A moment bootstrap for the site-dependent Hubbard model on the square bilayer at n = 1

Spin-½ electrons move on an infinite two-dimensional lattice with sites A, B, C and D in each cell. Each cell's bonds, with the far end's cell offset in brackets, are of two types:
  α: A–C, B–D, C–A(1,0), D–B(1,0), C–A(0,1), D–B(0,1), C–A(1,1), D–B(1,1), with t = 1
  β (between the layers): A–B, C–D, with t = 0.7
Each site has five bonds.

  H = −Σ_bonds t T_ij + Σ_sites (U/2) q_i²,

with T_ij = Σ_σ (c†_iσ c_jσ + h.c.) and q_i = n_i − 1. Here U = 12 on A and D; U = 0 on B and C. There is n = 1 electron per site, and e is the ground-state energy per site. Which families of operators raise the lower bound on e most?

Bounds on e are rounded outwards (lower ones down, upper ones up). Gaps and percentages come from the rounded bounds.

For any operators O_a, the matrix ⟨O_a† O_b⟩ is positive semidefinite. The expectation values (moments) of a ground state averaged over the symmetries of H, particle–hole included, obey this. So the least energy of all symmetric moments that do, and that have the given density, is a lower bound, which a sum of squares certifies. Sites are named by position, so B10 is site B of cell (1,0). The equations of motion
  [c↑(A11), H] = −[c↑(C00) + c↑(C01) + c↑(C10) + c↑(C11)] + 12(n↓(A11) − ½) c↑(A11) − 0.7 c↑(B11),
  [c↑(B11), H] = −[c↑(D00) + c↑(D01) + c↑(D10) + c↑(D11)] − 0.7 c↑(A11)
suggest which O to try.

Positive density matrices on single bonds, kept throughout, give e ≥ −3.4336. At that optimum the amplitudes g = ⟨c†_i↑ c_j↑⟩ around site A have Σg² = 5 × 0.4763² ≈ 1.134, above Pauli's limit ⟨n↑⟩(1 − ⟨n↑⟩) = 0.500 × 0.500 ≈ 0.250. Operators are taken from windows: those of radius 0 to 2, counted in bonds, around the sites A00 B00 hold 2, 10 and 26 sites. Taking as O every c_i and c†_i in the largest window gives −1.7830. That optimum has Σg² = 4 × 0.2086² + 0.1791² ≈ 0.206. The site is empty, spin up, spin down or doubly occupied with probabilities 0.023, 0.477, 0.477 and 0.023, for which Cauchy–Schwarz allows 0.477(√0.023 + √0.023)² ≈ 0.044, so no state has these moments. Adding b_iσ = (2n_i,−σ − 1)c_iσ gives −0.9817. With windows of radius 0, 1 and 2 this bound is −3.4336, −1.0962 and −0.9817.

Upper bounds come from trial states. Uncorrelated sites, filled at random so as to minimize just the on-site terms, have energy 0. A Hartree–Fock state (local spins up to 0.41, hardly any net spin) gives e ≤ −0.6539. Separate strips holding 4/5 of the bonds, in matrix-product states of bond dimension 120, give e ≤ −0.6489. A gap is the distance from a lower bound to −0.6539, relative to the energy 0.6539 gained over the uncorrelated sites.

Each round now tries every remaining family and keeps the best. One-site operators fill the window of radius 2, and the others that of radius 1, which has 13 bonds. Here a pair i, j is a bond; a triple i, j, k is any three connected sites; l is two bonds from i; S is the spin. Adjoints and all spin components are included. The 4-site ρ is the density matrix of the sites A00 B00 C00 D00. Each entry is the rise of the rounded lower bound, in percent of the distance 0.3278 from −0.9817 to the upper bound, and 0 stands for anything under 0.05.
family | new moments at first | round 1 | round 2
{n_i, n_i², S_i, c†_i c_j} | 157 | 0 | 0
{c_i c_i, c_i c_j} | 55 | 0 | 0
q_i c_j | 92 | 0 | 0
S_i c_j | 108 | 0.8 | 0
c†_i c_j c_j | 90 | 0 | 0
S_i S_j | 39 | 0 | 0
{c†_i b_j, b†_i b_j} | 222 | 0 | 0
S_i b_j | 108 | 0 | 0
c†_i c_j c_k | 1051 | 0 | 0
q_i q_j c_k | 687 | 0 | 0
q_i c_l | 163 | 0.2 | 0.2
S_i c_l | 220 | 3.3 | kept
4-site ρ | 252 | 0 | 0

In the ladder each row adds to those above it. The last columns are some uncertified means at one optimum. Sums and limits use their unrounded values.
added | moments | largest matrix | seconds for this solve alone | lower bound | gap | q_i² on A and D | T_ij on α | T_ij on β | S_i·S_j on α | S_i·S_j on β | Σg² | its Cauchy–Schwarz limit
bonds only | 14 | 4 | <0.1 | −3.4336 | 425% | 0.348 | 1.905 | 1.905 | −0.489 | −0.489 | 1.134 | 0.227
c_i | 21 | 26 | <0.1 | −1.7830 | 173% | 0.046 | 0.835 | 0.716 | −0.716 | −0.658 | 0.206 | 0.044
b_i | 44 | 52 | <0.1 | −0.9817 | 50% | 0.179 | 0.676 | 0.478 | −0.191 | −0.166 | 0.128 | 0.147
S_i c_l | 264 | 92 | 0.2 | −0.9708 | 48% | 0.181 | 0.668 | 0.505 | −0.284 | −0.242 | 0.127 | 0.148
q_i c_l | 541 | 132 | 0.6 | −0.9701 | 48% | 0.181 | 0.667 | 0.506 | −0.239 | −0.212 | 0.127 | 0.148
A spin with five neighbours has Σ_j S_i·S_j ≥ −1.75. In the row 'c_i', site A holds a spin with probability 0.954, which allows −1.670, yet the sum is −3.522. The later rows respect this to 0.01 at that site.

From the bound −0.9701 after round 2, leaving out c_i costs 1.6435; b_i costs 0.8129; S_i c_l costs 0.0111; q_i c_l costs 0.0007.

The gap 0.3162 of the best bound splits among the terms of H by the difference of their uncertified means:
term | coefficient per site | mean in the bound | in the best trial state | part of the gap
q_i² on A and D | 3 | 0.1806 | 0.1701 | −0.032
T_ij on α bonds | −2 | 0.6673 | 0.5209 | 0.293
T_ij on β bonds | −0.35 | 0.5063 | 0.3501 | 0.055

Result: −0.9701 ≤ e ≤ −0.6539, a gap of 48%.